Handy–Bessis bounds for the potential 0.1x⁶ + 2x⁴ on x > 0

A particle is held in x > 0 by a hard wall, where ψ = 0. It has H = ½p² + V, with V = 0.1x⁶ + 2x⁴ and ħ = m = 1. Bound the lowest level, E₀.

Bounds, including derived ones, are rounded outwards (lower ones down, upper ones up). Widths come from the printed numbers.

The lowest state has no node, so μₜ = ∫xᵗψ dx are the moments of a positive measure. For a test function h, (H − E)h = R with
  R = −0.5h″ + (0.1x⁶ + 2x⁴ − E)h.
At E = E₀, ∫Rψ dx = −σh(0), where σ = 0.5|ψ′| at x = 0. Taking h = xᵗ gives
  0.1μₜ₊₆ + 2μₜ₊₄ − Eμₜ − 0.5t(t − 1)μₜ₋₂ + σδₜ₀ = 0
With μ₀ = 1, in terms of E, μ₁, μ₂, μ₃, μ₄, μ₅ and μ₆,
  σ = E − 2μ₄ − 0.1μ₆
  μ₇ = 10Eμ₁ − 20μ₅
  μ₈ = 10 + 10Eμ₂ − 20μ₆
  μ₉ = 30μ₁ − 200Eμ₁ + 10Eμ₃ + 400μ₅

Their Hankel matrix must be positive, also when weighted by x. For instance,
  μ₅μ₇ − μ₆² = 10Eμ₁μ₅ − 20μ₅² − μ₆² ≥ 0
  μ₆μ₈ − μ₇² = 10μ₆ − 100E²μ₁² + 400Eμ₁μ₅ + 10Eμ₂μ₆ − 400μ₅² − 20μ₆² ≥ 0
Where that fails, some h has R > 0 and is not negative at a wall, which the integral above forbids at E₀. At E = 2.4,
  h = x⁴ − x³ − 4x² + 5.26x + 0.02
  h″ = 12x² − 6x − 8
  R = 0.1x¹⁰ − 0.1x⁹ + 1.6x⁸ − 1.474x⁷ − 7.998x⁶ + 10.52x⁵ − 2.36x⁴ + 2.4x³ + 3.6x² − 9.624x + 3.952
R is positive for x > 0, with minimum 0.032 at x ≈ 0.695. As h > 0 too, the local energy E + R/h exceeds E, and E₀ > 2.4 (Barta).
At E = 3.3,
  h = x⁶ − 15x⁴ + 29x³ − 8.3x² − 10x + 0.004
  h″ = 30x⁴ − 180x² + 174x − 16.6
  R = 0.1x¹² + 0.5x¹⁰ + 2.9x⁹ − 30.83x⁸ + 57x⁷ − 19.8996x⁶ − 20x⁵ + 34.508x⁴ − 95.7x³ + 117.39x² − 54x + 8.2868
R is positive for x > 0, with minimum 0.015 at x ≈ 0.394. Here h(0) = 0.004, and h changes sign at x ≈ 4.00×10⁻⁴ and 1.60. Kept only where h < 0, so that hR < 0, the test function is a trial state of energy below E, so E₀ < 3.3.
The table has the best bounds found as more moments are used, each with an exactly checked h. Diagonalization guides the search for E. The interval's width is relative to the first excitation energy, E₁ − E₀ ≈ 6.43.

moments up to | matrix size | E₀ | width | seconds
x⁶ | 4 | ≥ −0.1 | — | 0.03
x⁸ | 5 | ≥ −0.1 | — | 0.04
x¹⁰ | 6 | ≥ 2.57 | — | 0.04
x¹² | 7 | [2.69, 3.26] | 0.089 | 0.05
x¹⁴ | 8 | [3.040, 3.17] | 0.020 | 0.05
x¹⁶ | 9 | [3.055, 3.079] | 0.0037 | 0.08
x²⁰ | 11 | [3.0716, 3.07241] | 1.3×10⁻⁴ | 0.1
x²⁴ | 13 | [3.072145, 3.072170] | 3.9×10⁻⁶ | 0.2
x²⁸ | 15 | [3.07216135, 3.07216208] | 1.1×10⁻⁷ | 0.2

With moments up to x¹²: without the matrix weighted by x, only E₀ ≥ 0.7 is found. Any positive factor may multiply both the measure and the test function, which changes the recursion. With moments up to x¹², and factors scaled to the diagonalized state's size:

factor | E₀ | width
exp(−x) | [2.83, 3.27] | 0.068
exp(−2x) | [2.95, 3.6] | 0.10
exp(−6x) | [2.76, 3.8] | 0.16
exp(−0.6x²) | [3.00, 3.18] | 0.028
exp(−1.4x²) | [3.025, 3.104] | 0.012
exp(−3x²) | [2.59, 3.52] | 0.14

With the factor exp(−1.4x²),
  R = −0.5h″ + 2.8xh′ + (0.1x⁶ + 2x⁴ − 3.92x² + 1.4 − E)h
  0.1μₜ₊₆ + 2μₜ₊₄ − 3.92μₜ₊₂ + [1.4(2t + 1) − E]μₜ − 0.5t(t − 1)μₜ₋₂ + σδₜ₀ = 0
At E = 3,
  h = x⁶ − 4x⁵ + 3x⁴ + 1.3x³ − 0.2x² + 5.7x + 0.005
  h′ = 6x⁵ − 20x⁴ + 12x³ + 3.9x² − 0.4x + 5.7
  h″ = 30x⁴ − 80x³ + 36x² + 7.8x − 0.4
  R = 0.1x¹² − 0.4x¹¹ + 2.3x¹⁰ − 7.87x⁹ + 2.06x⁸ + 18.85x⁷ + 3.0405x⁶ − 43.296x⁵ + 14.594x⁴ + 26.496x³ − 18.8196x² + 2.94x + 0.192
R is positive for x > 0, with minimum 0.012 at x ≈ 0.459. Also h > 0, so E₀ > 3.
At E = 3.12,
  h = x⁶ + 40x⁵ − 20x⁴ − 44x³ − 3x² − 145x + 0.1
  h′ = 6x⁵ + 200x⁴ − 80x³ − 132x² − 6x − 145
  h″ = 30x⁴ + 800x³ − 240x² − 264x − 6
  R = 0.1x¹² + 4x¹¹ + 75.6x⁹ − 44.22x⁸ − 259.3x⁷ + 87.49x⁶ + 373.68x⁵ − 192.64x⁴ − 125.52x³ + 107.968x² − 24.6x + 2.828
R is positive for x > 0, with minimum 0.71 at x ≈ 0.557. Here h(0) = 0.1, and h changes sign at x ≈ 6.90×10⁻⁴ and 1.75, so E₀ < 3.12.

moments up to | E₀ with this factor | width | seconds
x⁶ | ≥ −0.5 | — | 0.04
x⁸ | ≥ 1.3 | — | 0.2
x¹⁰ | [2.68, 3.24] | 0.087 | 0.07
x¹² | [3.025, 3.104] | 0.012 | 0.08
x¹⁴ | [3.0694, 3.083] | 0.0021 | 0.09
x¹⁶ | [3.0705, 3.07237] | 2.9×10⁻⁴ | 0.1
x²⁰ | [3.072144, 3.072175] | 4.8×10⁻⁶ | 0.2
x²⁴ | [3.07216173, 3.0721624] | 1.0×10⁻⁷ | 0.2

Together, these bounds put E₀ in [3.07216173, 3.07216208]. E₀ is concave in the coefficient of x⁶ in V, with slope ⟨x⁶⟩. The same method gives E₀ ≥ 3.0557555 at 0.07 and E₀ ≥ 3.0881788 at 0.13. The chords to E₀ ≤ 3.07216208 at 0.1 put ⟨x⁶⟩ in [0.533, 0.547], and diagonalization gives 0.540.

Let E* be the lowest level for V = 0.1x⁶ + x⁴. With test functions exp(−1.4x²) h,
  R = −0.5h″ + 2.8xh′ + (0.1x⁶ + x⁴ − 3.92x² + 1.4 − E)h
  0.1μₜ₊₆ + μₜ₊₄ − 3.92μₜ₊₂ + [1.4(2t + 1) − E]μₜ − 0.5t(t − 1)μₜ₋₂ + σδₜ₀ = 0
  σ = −1.4 + E + 3.92μ₂ − μ₄ − 0.1μ₆
  μ₇ = −42μ₁ + 10Eμ₁ + 39.2μ₃ − 10μ₅
  μ₈ = 10 − 70μ₂ + 10Eμ₂ + 39.2μ₄ − 10μ₆
At E = 2.3,
  h = x⁴ + 200x³ − 20x² + 300x + 1
  h′ = 4x³ + 600x² − 40x + 300
  h″ = 12x² + 1200x − 40
  R = 0.1x¹⁰ + 20x⁹ − x⁸ + 230x⁷ − 23.82x⁶ − 484x⁵ + 89.7x⁴ + 324x³ − 103.92x² − 30x + 19.1
R is positive for x > 0, with minimum 8.7 at x ≈ 0.360. Also h > 0, so E* > 2.3.
At E = 3,
  h = x⁴ − 2x³ − 0.1x² − 1.5x + 0.02
  h′ = 4x³ − 6x² − 0.2x − 1.5
  h″ = 12x² − 12x − 0.2
  R = 0.1x¹⁰ − 0.2x⁹ + 0.99x⁸ − 2.15x⁷ − 4.018x⁶ + 6.34x⁵ + 10.012x⁴ − 7.72x³ − 6.4784x² + 4.2x + 0.068
R is positive for x > 0, with minimum 0.057 at x ≈ 0.705. Here h(0) = 0.02, and h changes sign at x ≈ 0.0133 and 2.32, so E* < 3.
Moments up to x²⁴ put E* in [2.49996933, 2.49996998], and E* − E₀ in [−0.57219275, −0.57219175].